An exotic atom with two τ⁻, one p̄, one K⁻ and one π⁻ around a charge 8

Two τ⁻, one p̄, one K⁻ and one π⁻, with masses rounded to 13, 6.7, 7/2 and 1, move in the continuum around a fixed point charge, with Coulomb forces alone: H = Σ (pᵢ²/(2mᵢ) − 8/rᵢ) + Σ 1/rᵢⱼ. The τ⁻ are spin-½ fermions. Bound the lowest energy E.

Final and intermediate bounds are rounded outwards (lower ones down, upper ones up). Gaps come from the printed bounds.

1. No repulsion. The 1s orbitals have exponents 104, 53.6, 28 and 8 and energies −416, −214.4, −112 and −32, so E ≥ −2·416 − 214.4 − 112 − 32 = −1190.4.

2. Pair projections. By Cauchy–Schwarz, 1/rᵢⱼ is at least 1/⟨rᵢⱼ⟩ times the projector on both being in 1s. For 1s exponents a and b, ⟨r⟩ = 3/(2a) + 3/(2b) − (3a² + 7ab + 3b²)/(2(a + b)³). With lengths in units of 1/8:
τ⁻τ⁻: ⟨r⟩ = 35/(16·13) ≤ 0.1683, and 8/0.1683 ≥ 47.53
τ⁻p̄: ⟨r⟩ = 3/26 + 3/13.4 − (3·13² + 7·13·6.7 + 3·6.7²)/(2·19.7³) ≤ 0.2575, and 8/0.2575 ≥ 31.06
τ⁻K⁻: ⟨r⟩ = 3/26 + 3/7 − (3·13² + 7·13·(7/2) + 3·(7/2)²)/(2·(33/2)³) ≤ 0.4480, and 8/0.4480 ≥ 17.85
τ⁻π⁻: ⟨r⟩ = 3/26 + 3/2 − (3·13² + 7·13 + 3·1²)/(2·14³) ≤ 1.506, and 8/1.506 ≥ 5.31
p̄K⁻: ⟨r⟩ = 3/13.4 + 3/7 − (3·6.7² + 7·6.7·(7/2) + 3·(7/2)²)/(2·10.2³) ≤ 0.4944, and 8/0.4944 ≥ 16.18
p̄π⁻: ⟨r⟩ = 3/13.4 + 3/2 − (3·6.7² + 7·6.7 + 3·1²)/(2·7.7³) ≤ 1.522, and 8/1.522 ≥ 5.25
K⁻π⁻: ⟨r⟩ = 3/7 + 3/2 − (3·(7/2)² + 7·(7/2) + 3·1²)/(2·(9/2)³) ≤ 1.577, and 8/1.577 ≥ 5.07
Leaving 1s costs at least 312 for τ⁻, 160.8 for p̄, 84 for K⁻ and 24 for π⁻. The projectors commute, so it's enough to list the extra energy by how many of each species stay in 1s:
(2, 1, 1, 1): 47.53 + 2·31.06 + 2·17.85 + 2·5.31 + 16.18 + 5.25 + 5.07 = 182.47
(2, 1, 1, 0): 24 + 47.53 + 2·31.06 + 2·17.85 + 16.18 = 185.53
(2, 1, 0, 1): 84 + 47.53 + 2·31.06 + 2·5.31 + 5.25 = 209.52
(2, 1, 0, 0): 84 + 24 + 47.53 + 2·31.06 = 217.65
(2, 0, 1, 1): 160.8 + 47.53 + 2·17.85 + 2·5.31 + 5.07 = 259.72
(1, 1, 1, 1): 312 + 31.06 + 17.85 + 5.31 + 16.18 + 5.25 + 5.07 = 392.72
In all other cases the excitations alone cost more than the first row. The least is at (2, 1, 1, 1), so E ≥ −1190.4 + 182.47 ≥ −1008.0.

3. A trial state. The orbital e^(−ar) has ⟨p²⟩ = a² and ⟨1/r⟩ = a, and repels e^(−br) by ab(a² + 3ab + b²)/(a + b)³. Use e^(−99r) for τ⁻, e^(−45r) for p̄, e^(−20r) for K⁻ and e^(−4r) for π⁻, with opposite spins for the two τ⁻.
τ⁻: 99²/26 − 8·99 ≤ −415.0
p̄: 45²/13.4 − 8·45 ≤ −208.8
K⁻: 20²/7 − 8·20 ≤ −102.8
π⁻: 4²/2 − 8·4 = −24
τ⁻τ⁻: ⟨1/r⟩ = 5·99/8 ≤ 61.88
τ⁻p̄: ⟨1/r⟩ = 99·45·(99² + 3·99·45 + 45²)/144³ ≤ 37.59
τ⁻K⁻: ⟨1/r⟩ = 99·20·(99² + 3·99·20 + 20²)/119³ ≤ 18.97
τ⁻π⁻: ⟨1/r⟩ = 99·4·(99² + 3·99·4 + 4²)/103³ ≤ 3.99
p̄K⁻: ⟨1/r⟩ = 45·20·(45² + 3·45·20 + 20²)/65³ ≤ 16.80
p̄π⁻: ⟨1/r⟩ = 45·4·(45² + 3·45·4 + 4²)/49³ ≤ 3.95
K⁻π⁻: ⟨1/r⟩ = 20·4·(20² + 3·20·4 + 4²)/24³ ≤ 3.80
E ≤ −2·415.0 − 208.8 − 102.8 − 24 + 61.88 + 2·37.59 + 2·18.97 + 2·3.99 + 16.80 + 3.95 + 3.80 ≤ −958.0.

Result: −1008.0 ≤ E ≤ −958.0. The gap is 21.5% of the trial energy's rise above step 1, 232.4. The trial orbitals correspond to charges of about 7.62 for τ⁻, 6.72 for p̄, 5.71 for K⁻ and 4.00 for π⁻.

Second case. Two τ⁻, one p̄, one K⁻ and one π⁻, with masses rounded to 13, 6.7, 7/2 and 1, move in the continuum around a fixed point charge, with Coulomb forces alone: H = Σ (pᵢ²/(2mᵢ) − 10/rᵢ) + Σ 1/rᵢⱼ.

1. No repulsion. The 1s orbitals have exponents 130, 67, 35 and 10 and energies −650, −335, −175 and −50, so E ≥ −2·650 − 335 − 175 − 50 = −1860.

2. Pair projections. With lengths in units of 1/10:
τ⁻τ⁻: ⟨r⟩ = 35/(16·13) ≤ 0.1683, and 10/0.1683 ≥ 59.41
τ⁻p̄: ⟨r⟩ = 3/26 + 3/13.4 − (3·13² + 7·13·6.7 + 3·6.7²)/(2·19.7³) ≤ 0.2575, and 10/0.2575 ≥ 38.83
τ⁻K⁻: ⟨r⟩ = 3/26 + 3/7 − (3·13² + 7·13·(7/2) + 3·(7/2)²)/(2·(33/2)³) ≤ 0.4480, and 10/0.4480 ≥ 22.32
τ⁻π⁻: ⟨r⟩ = 3/26 + 3/2 − (3·13² + 7·13 + 3·1²)/(2·14³) ≤ 1.506, and 10/1.506 ≥ 6.64
p̄K⁻: ⟨r⟩ = 3/13.4 + 3/7 − (3·6.7² + 7·6.7·(7/2) + 3·(7/2)²)/(2·10.2³) ≤ 0.4944, and 10/0.4944 ≥ 20.22
p̄π⁻: ⟨r⟩ = 3/13.4 + 3/2 − (3·6.7² + 7·6.7 + 3·1²)/(2·7.7³) ≤ 1.522, and 10/1.522 ≥ 6.57
K⁻π⁻: ⟨r⟩ = 3/7 + 3/2 − (3·(7/2)² + 7·(7/2) + 3·1²)/(2·(9/2)³) ≤ 1.577, and 10/1.577 ≥ 6.34
Leaving 1s costs at least 487.5 for τ⁻, 251.2 for p̄, 131.2 for K⁻ and 37.5 for π⁻.
(2, 1, 1, 1): 59.41 + 2·38.83 + 2·22.32 + 2·6.64 + 20.22 + 6.57 + 6.34 = 228.12
(2, 1, 1, 0): 37.5 + 59.41 + 2·38.83 + 2·22.32 + 20.22 = 239.43
(2, 1, 0, 1): 131.2 + 59.41 + 2·38.83 + 2·6.64 + 6.57 = 288.12
(2, 1, 0, 0): 131.2 + 37.5 + 59.41 + 2·38.83 = 305.77
(2, 0, 1, 1): 251.2 + 59.41 + 2·22.32 + 2·6.64 + 6.34 = 374.87
(1, 1, 1, 1): 487.5 + 38.83 + 22.32 + 6.64 + 20.22 + 6.57 + 6.34 = 588.42
In all other cases the excitations alone cost more than the first row. The least is at (2, 1, 1, 1), so E ≥ −1860 + 228.12 ≥ −1631.9.

3. A trial state. Use e^(−124r) for τ⁻, e^(−60r) for p̄, e^(−27r) for K⁻ and e^(−6r) for π⁻, with opposite spins for the two τ⁻.
τ⁻: 124²/26 − 10·124 ≤ −648.6
p̄: 60²/13.4 − 10·60 ≤ −331.3
K⁻: 27²/7 − 10·27 ≤ −165.8
π⁻: 6²/2 − 10·6 = −42
τ⁻τ⁻: ⟨1/r⟩ = 5·124/8 = 77.5
τ⁻p̄: ⟨1/r⟩ = 124·60·(124² + 3·124·60 + 60²)/184³ ≤ 49.33
τ⁻K⁻: ⟨1/r⟩ = 124·27·(124² + 3·124·27 + 27²)/151³ ≤ 25.43
τ⁻π⁻: ⟨1/r⟩ = 124·6·(124² + 3·124·6 + 6²)/130³ ≤ 5.98
p̄K⁻: ⟨1/r⟩ = 60·27·(60² + 3·60·27 + 27²)/87³ ≤ 22.61
p̄π⁻: ⟨1/r⟩ = 60·6·(60² + 3·60·6 + 6²)/66³ ≤ 5.91
K⁻π⁻: ⟨1/r⟩ = 27·6·(27² + 3·27·6 + 6²)/33³ ≤ 5.64
E ≤ −2·648.6 − 331.3 − 165.8 − 42 + 77.5 + 2·49.33 + 2·25.43 + 2·5.98 + 22.61 + 5.91 + 5.64 ≤ −1563.1.

Result: −1631.9 ≤ E ≤ −1563.1. The gap is 23.2% of the trial energy's rise above step 1, 296.9. The trial orbitals correspond to charges of about 9.54 for τ⁻, 8.96 for p̄, 7.71 for K⁻ and 6.00 for π⁻.

Third case. Two τ⁻, one p̄, one K⁻ and one π⁻, with masses rounded to 13, 6.7, 7/2 and 1, move in the continuum around a fixed point charge, with Coulomb forces alone: H = Σ (pᵢ²/(2mᵢ) − 12/rᵢ) + Σ 1/rᵢⱼ.

1. No repulsion. The 1s orbitals have exponents 156, 80.4, 42 and 12 and energies −936, −482.4, −252 and −72, so E ≥ −2·936 − 482.4 − 252 − 72 = −2678.4.

2. Pair projections. With lengths in units of 1/12:
τ⁻τ⁻: ⟨r⟩ = 35/(16·13) ≤ 0.1683, and 12/0.1683 ≥ 71.30
τ⁻p̄: ⟨r⟩ = 3/26 + 3/13.4 − (3·13² + 7·13·6.7 + 3·6.7²)/(2·19.7³) ≤ 0.2575, and 12/0.2575 ≥ 46.60
τ⁻K⁻: ⟨r⟩ = 3/26 + 3/7 − (3·13² + 7·13·(7/2) + 3·(7/2)²)/(2·(33/2)³) ≤ 0.4480, and 12/0.4480 ≥ 26.78
τ⁻π⁻: ⟨r⟩ = 3/26 + 3/2 − (3·13² + 7·13 + 3·1²)/(2·14³) ≤ 1.506, and 12/1.506 ≥ 7.96
p̄K⁻: ⟨r⟩ = 3/13.4 + 3/7 − (3·6.7² + 7·6.7·(7/2) + 3·(7/2)²)/(2·10.2³) ≤ 0.4944, and 12/0.4944 ≥ 24.27
p̄π⁻: ⟨r⟩ = 3/13.4 + 3/2 − (3·6.7² + 7·6.7 + 3·1²)/(2·7.7³) ≤ 1.522, and 12/1.522 ≥ 7.88
K⁻π⁻: ⟨r⟩ = 3/7 + 3/2 − (3·(7/2)² + 7·(7/2) + 3·1²)/(2·(9/2)³) ≤ 1.577, and 12/1.577 ≥ 7.60
Leaving 1s costs at least 702 for τ⁻, 361.8 for p̄, 189 for K⁻ and 54 for π⁻.
(2, 1, 1, 1): 71.30 + 2·46.60 + 2·26.78 + 2·7.96 + 24.27 + 7.88 + 7.60 = 273.73
(2, 1, 1, 0): 54 + 71.30 + 2·46.60 + 2·26.78 + 24.27 = 296.33
(2, 1, 0, 1): 189 + 71.30 + 2·46.60 + 2·7.96 + 7.88 = 377.3
(2, 1, 0, 0): 189 + 54 + 71.30 + 2·46.60 = 407.5
(2, 0, 1, 1): 361.8 + 71.30 + 2·26.78 + 2·7.96 + 7.60 = 510.18
(1, 1, 1, 1): 702 + 46.60 + 26.78 + 7.96 + 24.27 + 7.88 + 7.60 = 823.09
In all other cases the excitations alone cost more than the first row. The least is at (2, 1, 1, 1), so E ≥ −2678.4 + 273.73 ≥ −2404.7.

3. A trial state. Use e^(−150r) for τ⁻, e^(−70r) for p̄, e^(−34r) for K⁻ and e^(−8r) for π⁻, with opposite spins for the two τ⁻.
τ⁻: 150²/26 − 12·150 ≤ −934.6
p̄: 70²/13.4 − 12·70 ≤ −474.3
K⁻: 34²/7 − 12·34 ≤ −242.8
π⁻: 8²/2 − 12·8 = −64
τ⁻τ⁻: ⟨1/r⟩ = 5·150/8 = 93.75
τ⁻p̄: ⟨1/r⟩ = 150·70·(150² + 3·150·70 + 70²)/220³ ≤ 58.09
τ⁻K⁻: ⟨1/r⟩ = 150·34·(150² + 3·150·34 + 34²)/184³ ≤ 31.90
τ⁻π⁻: ⟨1/r⟩ = 150·8·(150² + 3·150·8 + 8²)/158³ ≤ 7.97
p̄K⁻: ⟨1/r⟩ = 70·34·(70² + 3·70·34 + 34²)/104³ ≤ 27.93
p̄π⁻: ⟨1/r⟩ = 70·8·(70² + 3·70·8 + 8²)/78³ ≤ 7.85
K⁻π⁻: ⟨1/r⟩ = 34·8·(34² + 3·34·8 + 8²)/42³ ≤ 7.48
E ≤ −2·934.6 − 474.3 − 242.8 − 64 + 93.75 + 2·58.09 + 2·31.90 + 2·7.97 + 27.93 + 7.85 + 7.48 ≤ −2317.3.

Result: −2404.7 ≤ E ≤ −2317.3. The gap is 24.2% of the trial energy's rise above step 1, 361.1. The trial orbitals correspond to charges of about 11.5 for τ⁻, 10.4 for p̄, 9.71 for K⁻ and 8.00 for π⁻.